Do 6gδ and 6hδ cross in NeN¹⁶⁺?

An electron in ℝ³ has H = −½Δ − 10/r_A − 7/r_B in atomic units, with A and B fixed R apart. In ξ = (r_A+r_B)/R and η = (r_B−r_A)/R, the level 6gδ has axial angular momentum m = 2, one node in ξ and 2 nodes in η, and 6hδ has m = 2, no node in ξ and 3 nodes in η (the names are those of the united atom). Are their energies E(R) ever equal?

Bounds are rounded outwards (lower ones down, upper ones up). The column "apart by at least" and the percentage come from the printed bounds.

6gδ starts from charge 17's 6g as −289/72 − 0.1081R². 4dδ, 5fδ and 6gδ never cross, so at large R they end at −25/8 (n = 4 on A), −2 (n = 5 on A) and −49/32 (n = 4 on B), 6gδ with parabolic numbers n₁ = 1, n₂ = 0. There it is about −49/32 − 10/R + 60/(7R²).
6hδ starts from charge 17's 6h as −289/72 − 0.08733R². 3dδ, 4fδ, 5gδ and 6hδ never cross, so at large R they end at −50/9 (n = 3 on A), −25/8 (n = 4 on A), −49/18 (n = 3 on B) and −2 (n = 5 on A), 6hδ with parabolic numbers n₁ = 0, n₂ = 2. There it is about −2 − 7/R − 21/(2R²).
These series put 6gδ lower at small R and 6hδ lower at large R.

With E = −2p²/R², 2r_Ar_B(H−E) is the sum of X = −∂(ξ²−1)∂ + 4/(ξ²−1) + p²(ξ²−1) − 17Rξ on ξ > 1 and Y = −∂(1−η²)∂ + 4/(1−η²) + p²(1−η²) − 3Rη on |η| < 1. 6gδ pairs X's second eigenvalue α with Y's third β, and 6hδ the lowest with the fourth. As α + β grows with p and vanishes at the level, a level is above a trial energy exactly when its α + β > 0 there. On Laguerre and Legendre series, X and Y are diagonal plus a sum of squares. Dropping the squares beyond a cut gives exact floors under α and β, and zeroing the coefficients beyond it gives ceilings.
At R = 0.6 and p = 0.8535, 6gδ has α ≤ −20.449 and β ≤ 20.444, so α + β ≤ −0.005; 6hδ has α ≥ −30.405 and β ≥ 30.419, so α + β ≥ 0.014. So 6gδ < −2(0.8535/0.6)² < 6hδ.
At R = 1 and p = 1.43, 6gδ has α ≥ −21.20 and β ≥ 21.24, so α + β ≥ 0.04; 6hδ has α ≤ −31.25 and β ≤ 31.18, so α + β ≤ −0.07. So 6hδ < −2(1.43/1)² < 6gδ.
Hence they cross between 0.6 and 1. At 1, cuts at N Laguerre and L Legendre terms give:
N | L | 6hδ | 6gδ | apart by at least | time
3 | 5 | [−4.28, −4.05] | [−4.13, −3.84] | overlap | 6 ms
4 | 7 | [−4.100, −4.098] | [−4.086, −4.073] | 0.012 | 6 ms
5 | 7 | [−4.0992, −4.0990] | [−4.0821, −4.0820] | 0.0169 | 6 ms

Bisecting [0.6, 1], with cuts that enclose each level to 1/30 of their difference before rounding:
R | 6gδ | 6hδ | lower | N, L (each the larger of the two levels')
0.8 | [−4.0670, −4.0668] | [−4.0691, −4.0690] | 6hδ | 5, 7
0.7 | [−4.0576, −4.0575] | [−4.0563, −4.0562] | 6gδ | 5, 7
0.75 | [−4.06230, −4.06229] | [−4.06248, −4.06247] | 6hδ | 5, 8
0.72 | [−4.05948, −4.05945] | [−4.05873, −4.05871] | 6gδ | 5, 7
0.74 | [−4.06136, −4.06135] | [−4.06121, −4.06120] | 6gδ | 5, 8
0.745 | [−4.061826, −4.061825] | [−4.061839, −4.061838] | 6hδ | 6, 8
0.742 | [−4.061544, −4.061542] | [−4.061460, −4.061458] | 6gδ | 5, 8
0.744 | [−4.061732, −4.061731] | [−4.061713, −4.061711] | 6gδ | 6, 8
A crossing lies in [0.744, 0.745], a range of 0.13%. The product RE falls as R grows, by the virial theorem, so the energy there is between 0.745×(−4.0619)/0.744 ≥ −4.068 and 0.744×(−4.0617)/0.745 ≤ −4.056, using long cuts for 6gδ's floor at 0.745 and its ceiling at 0.744.

There, uncertified, 6gδ has kinetic energy 4.132, ⟨ξ⟩ = 4.34 and ⟨η⟩ = −0.01 in its eigenfunctions of X and Y, and 6hδ has 4.156, 5.18 and −0.01, so the slopes differ by 0.024/0.744 ≈ 0.032. Both have m = 2, yet the non-crossing rule fails, because α is a further conserved quantity: about −20.7 for 6gδ and −30.6 for 6hδ.

Since RE falls, on a stretch [x, y] the difference 6gδ − 6hδ is at least (y × 6gδ's floor at y − x × 6hδ's ceiling at x)/y:
on [1.903, 2], (1.903×4.26 − 2×4.01)/2 ≥ 0.0433;
on [1.822, 1.903], (1.822×4.25 − 1.903×4.03)/1.903 ≥ 0.0391;
on [1.754, 1.822], (1.754×4.24 − 1.822×4.04)/1.822 ≥ 0.0417;
on [1.695, 1.754], (1.695×4.23 − 1.754×4.05)/1.754 ≥ 0.0377;
on [1.644, 1.695], (1.644×4.22 − 1.695×4.06)/1.695 ≥ 0.0330;
on [1.599, 1.644], (1.599×4.21 − 1.644×4.07)/1.644 ≥ 0.0247;
on [1.559, 1.599], (1.559×4.2 − 1.599×4.07)/1.599 ≥ 0.0249;
on [1, 1.002], (1×4.099 − 1.002×4.083)/1.002 ≥ 0.00781.
With 54 more such stretches, not shown, that excludes a crossing from 1 to 2.